Bounds on ground-state correlations in the extended Hubbard model on the sawtooth chain at n = 1

Spin-½ electrons move on an infinite one-dimensional lattice with sites A and B in each cell. Each cell's bonds, with the far end's cell offset in brackets, are of two types:
  α (base): A–A(1), with t = 1, V = 2
  β (teeth): A–B, B–A(1), with t = 0.7, V = 1.4
Coordination numbers are 4 for A, and 2 for B.

  H = Σ_bonds [−t T_ij + V q_i q_j] + Σ_sites (U/2) q_i²,

with T_ij = Σ_σ (c†_iσ c_jσ + h.c.) and q_i = n_i − 1. Here U = 2. There is n = 1 electron per site, and e is the ground-state energy per site. What can be proved about ⟨q(B0)²⟩ and ⟨q(A0) q(A1)⟩ and about other local means, in any ground state averaged over the translations and point symmetries of H? Sites are named by position, so B1 is site B of cell 1.

Bounds and proved ranges are rounded outwards (lower ends down, upper ends up). Percentages and ratios come from the printed numbers.

Averaging also over spin rotations changes none of the means bounded here. The state's expectation values (moments) have the given density, and obey four more kinds of constraint. Minimizing and maximizing a mean over all symmetric moments that do so is a semidefinite program, whose dual certifies the range.

Positivity: ⟨O†O⟩ ≥ 0 for every O on one bond, and for all linear combinations of the following. Operators are taken from windows: those of radius 0 to 3, counted in bonds, around the site B0 hold 1, 3, 7 and 11 sites. The largest supplies c_i; b_i. That of radius 1 supplies S_i; {n_i, n_i²}; c_i c_i; c†_i c_j; c_i c_j; q_i c_j; S_i c_j; c†_i c_j c_j; S_i S_j; c†_i c_j c_k; S_i b_j; q_i q_j c_k. Here a pair i, j is a bond; a triple i, j, k is any three connected sites; b_iσ = (2n_i,−σ − 1)c_iσ; S is the spin. Adjoints and all spin components are included. Positivity is also imposed for all O on the sites A0 B0 A1, A0 A1 A2, A0 A1 B1 and B0 A1 B1. These involve 472 moments and give e ≥ −1.1414.

Energy: a ground state lies below every trial state. Uncorrelated sites, filled at random so as to minimize just the on-site terms, have energy 0. A Hartree–Fock state with no appreciable local spins and about equal densities on equivalent sites gives e ≤ −0.9698. Matrix-product states of bond dimension 16, 40 and 100 give e ≤ −1.0443, −1.0461 and −1.0462. So the moments' energy is held below −1.0462.

Stationarity: ⟨[H, O]⟩ = 0 for every number-conserving O. A search among O of low degree gave seven independent equations with no new moments, raising the bound to −1.1402. An example follows. We write X_ij = Σ_σ (c†_iσ c_jσ + h.c.)(n_i,−σ − ½).
O = Σ_σ c†_iσ c_jσ − h.c., with i = B1, j = A1, gives after merging equivalent terms
  −1.4⟨q(A1)⟩ + 1.4⟨q(B1)⟩ + ⟨T(A1,B1)⟩ − 0.6⟨X(A1,B1)⟩ + 0.6⟨X(B1,A1)⟩ − 0.7⟨T(A1,A2)⟩ + ⟨T(A0,B1)⟩ + 0.7⟨T(B0,B1)⟩ − 0.6⟨q(A1) T(B1,A2)⟩ − 2⟨q(A0) T(A1,B1)⟩ − 1.4⟨q(B0) T(A1,B1)⟩ = 0.
From the best trial state's unrounded means these terms are about 0.13, 0.13, 0.97, 0.03, 0.06, −0.58, −0.24, −0.50, 0.17, 0.14 and −0.31, which cancel to two decimals. Without stationarity, the moments found at the lowest and highest ⟨q(B0)²⟩ make it −0.39 and −0.12.

Stability: the state is a ground state of H − μN for some chemical potential μ, so ⟨O†[H − μN, O]⟩ ≥ 0. This is imposed for linear combinations of one-site operators from the window of radius 1. Since μ is unknown, they have to conserve N. For Hermitian O it is the sum rule ⟨[O, [H, O]]⟩ ≥ 0:
  O = q(B0) gives 1.4⟨T(A0,B0)⟩ ≥ 0.

The table has the proved ranges as constraints are added, and then as some are weakened again.
constraints | ⟨q(B0)²⟩ | ⟨q(A0) q(A1)⟩ | seconds
single bonds and energy | 0.000 to 1.000 | −1.000 to 0.670 | 0.1
positivity and energy | 0.070 to 0.651 | −0.713 to −0.046 | 2
+ stationarity | 0.096 to 0.634 | −0.676 to −0.056 | 2
+ stability | 0.096 to 0.634 | −0.676 to −0.056 | 2
all four, with the mean-field ceiling −0.9698 | 0.057 to 0.750 | −0.762 to 0.040 | 2
no energy ceiling | 0.000 to 1.000 | −0.951 to 1.000 | 2
no energy ceiling and no stability | 0.000 to 1.000 | −0.951 to 1.000 | 2
For ⟨q(B0)²⟩, stationarity narrows the range by 7.4%. With no ceiling it is 1.9 times as wide. For ⟨q(A0) q(A1)⟩, stationarity narrows the range by 7.0%. With no ceiling it is 3.1 times as wide.

With all constraints, and P_ij = c†_i↑ c†_i↓ c_j↓ c_j↑ + h.c., the proved ranges are these, beside uncertified values.
mean | bonds apart | proved range | best trial state | mean field
⟨q(A0)⟩ | 0 | −0.209 to 0.085 | −0.095 | −0.128
⟨q(B0)⟩ | 0 | −0.085 to 0.209 | 0.095 | 0.128
⟨q(B0)²⟩ | 0 | 0.096 to 0.634 | 0.348 | 0.508
⟨q(A0)²⟩ | 0 | 0.401 to 0.801 | 0.566 | 0.508
⟨T(A0,B0)⟩ | 1 | 0.472 to 1.147 | 0.968 | 1.098
⟨T(A0,A1)⟩ | 1 | 0.396 to 1.141 | 0.830 | 0.816
⟨S(A0)·S(A1)⟩ | 1 | −0.203 to 0.034 | −0.061 | −0.062
⟨S(A0)·S(B0)⟩ | 1 | −0.202 to 0.020 | −0.094 | −0.113
⟨q(A0) q(A1)⟩ | 1 | −0.676 to −0.056 | −0.215 | −0.067
⟨q(A0) q(B0)⟩ | 1 | −0.281 to −0.030 | −0.140 | −0.167
⟨P(A0,B0)⟩ | 1 | −0.120 to 0.231 | 0.086 | 0.151
⟨P(A0,A1)⟩ | 1 | −0.281 to 0.409 | 0.075 | 0.083

The sign of the spin correlation is left open for ⟨S(A0)·S(A1)⟩ and ⟨S(A0)·S(B0)⟩. The ranges exclude none of the mean-field values. The energy itself is known to 9.0% of the 1.0462 gained over the uncorrelated sites: −1.1402 ≤ e ≤ −1.0462.